Closed-form bounds for a C₂₀H₁₄ hydrocarbon with four hexagons in the Hubbard model

The molecule is C₂₀H₁₄, with the SMILES C=CC1=CC(=C)C2=CC=CC3=CC4=CC=CC=C4C1=C32. Its 20 carbons, numbered in that order, have one π orbital each, and the 23 bonds are 1–2–3–4–5–6, 7–8–…–20, 3–19, 5–7, 7–20, 11–20 and 13–18. The Hamiltonian is H = −t Σ hᵢⱼ + U Σ nᵢ↑nᵢ↓, where hᵢⱼ = Σσ (c†ᵢσ cⱼσ + h.c.) hops along a bond. Here t = 1 and U = 2.4, so energies are in units of t.

We bracket E₀, the lowest energy of this finite lattice model with 20 π electrons, from the bond graph and its spectrum. Working figures are rounded, while bounds come from interval arithmetic.

Bounds are rounded outwards (lower ones down, upper ones up), and working figures to the nearest. Gaps and percentages come from the printed bounds, and a percentage after “at least” is rounded down.

The graph is bipartite, with the 10 atoms 1, 3, 5, 8, 10, 12, 14, 16, 18 and 20 on one sublattice and 10 on the other, so by Lieb's theorem the ground state has spin 0. Its adjacency matrix A has no zero eigenvalues, and the eigenvalues are ±x, where y = x² solves y¹⁰ − 23y⁹ + 219y⁸ − … + 16 = 0. So x = 2.5645, 2.1149, 1.9149, 1.6124, 1.3056, 1.2914, 1, 0.8940, 0.6764 and 0.2343. Dropping the repulsion gives E₀ ≥ −2Σx ≥ −27.217.

Langer and Mattis's bound splits H − 12 by spin, into two copies of Tσ + 0.6Σsᵢ(nᵢσ − ½), where Tσ is one spin's hopping and sᵢ = 2nᵢ,−σ − 1 = ±1 is conserved. With s the diagonal matrix of those signs, each is at least −½tr√(A² + 0.36 − 0.6(As + sA)). Changing sign on one sublattice reverses only the last term, so by concavity it can be dropped:
E₀ ≥ 12 − tr√(A² + 0.36) ≈ 12 − 2(2.6338 + 2.1984 + 2.0067 + 1.7204 + 1.4369 + 1.4240 + 1.1662 + 1.0767 + 0.9042 + 0.6441) = −18.4228, and the certified bound is E₀ ≥ −18.423.

Counting closed walks avoids the eigenvalues. From tr A² = 46, Jensen's inequality gives E₀ ≥ 12 − 20√(23/10 + 0.36) ≥ −20.620. The graph has 23 bonds, 34 two-bond paths, 51 three-bond paths, eight three-armed stars and four 6-cycles, so tr A⁴ = 2×23 + 4×34 = 182 and tr A⁶ = 2×23 + 12×34 + 6×51 + 12×8 + 12×4 = 904. The Gauss rule with these moments of y = x² has nodes at the roots of 127y² − 809y + 705, 1.042 and 5.328, with weights 14.130 and 5.870. It can only overestimate √(y + 0.36), whose fourth derivative is negative, so E₀ ≥ −18.731, which recovers 86% of the 2.197 that Jensen lost.

For upper bounds, let the two spins fill the negative levels of −A with opposite staggered potentials ±Δ. At Δ = 0.5, with ω = √(x² + Δ²), each eigenvalue ±x contributes −x²/ω to the hopping energy and Δ/ω to the total staggered moment.

x | eigenvalues | ω | x²/ω | Δ/ω
2.5645 | 2 | 2.613 | 2.517 | 0.191
2.1149 | 2 | 2.173 | 2.058 | 0.230
1.9149 | 2 | 1.979 | 1.853 | 0.253
1.6124 | 2 | 1.688 | 1.540 | 0.296
1.3056 | 2 | 1.398 | 1.219 | 0.358
1.2914 | 2 | 1.385 | 1.204 | 0.361
1.0000 | 2 | 1.118 | 0.894 | 0.447
0.8940 | 2 | 1.024 | 0.781 | 0.488
0.6764 | 2 | 0.841 | 0.544 | 0.595
0.2343 | 2 | 0.552 | 0.099 | 0.906

The hopping energy is −25.418, and the moment per atom is m = 0.4125. Each atom's double occupancy is (1 − mᵢ²)/4, and uneven moments only lower the total, so this spin-density wave's repulsion is at most 12(1 − m²) ≈ 9.958, and E₀ ≤ −15.460. A self-consistent unrestricted determinant reaches −15.571, with |n↑ − n↓| = 0.74 (6), 0.62 (1), 0.49 (4, 12), 0.46 (2), 0.42 (10), 0.40 (8), 0.37 (14), 0.35 (3, 9, 17), 0.34 (5, 16), 0.33 (15, 19), 0.31 (7), 0.27 (11, 18), 0.26 (20) and 0.25 (13) on the atoms in brackets.

The free determinant Φ can also be mixed with Σ(nᵢ↑ − ½)(nᵢ↓ − ½)Φ. Φ's bond orders pᵢⱼ = (sign A)ᵢⱼ run from 0.400 on 5–7 to 0.899 on 1–2. Before rounding, they have Σp⁴ = 3.672 over all pairs and Σp³ = 5.359 over bonds. By Wick's theorem the new state has norm² v = (20 + 2×3.672)/16 = 1.709, and lies (27.217 + 2×5.359)/(4v) = 5.549 above Φ. This two-state mixture has about −15.217 + 2.7745 − √(2.7745² + 5.76v), and gives E₀ ≤ −16.630.

With the two-state mixture, −18.423 ≤ E₀ ≤ −16.630, a gap of 11% of that state's binding energy from separate atoms. A matrix-product state of bond dimension 200 reaches −17.229, so at least 33% of that gap is on the upper side. Redoing the closed-form constructions at other U, with Δ retuned (to 0, the free determinant, for U ≤ 1), gives:

U | E₀ ≥ | ≤ spin-density wave | ≤ two-state mixture | gap to the best of these
0.5 | −24.891 | −24.716 | −24.792 | 0.40%
1 | −22.874 | −22.216 | −22.509 | 1.6%
2 | −19.544 | −17.247 | −18.254 | 7.1%
4 | −14.835 | −10.508 | −10.361 | 41%
8 | −9.644 | −5.608 | 4.738 | 72%
16 | −5.441 | −2.856 | 34.459 | 91%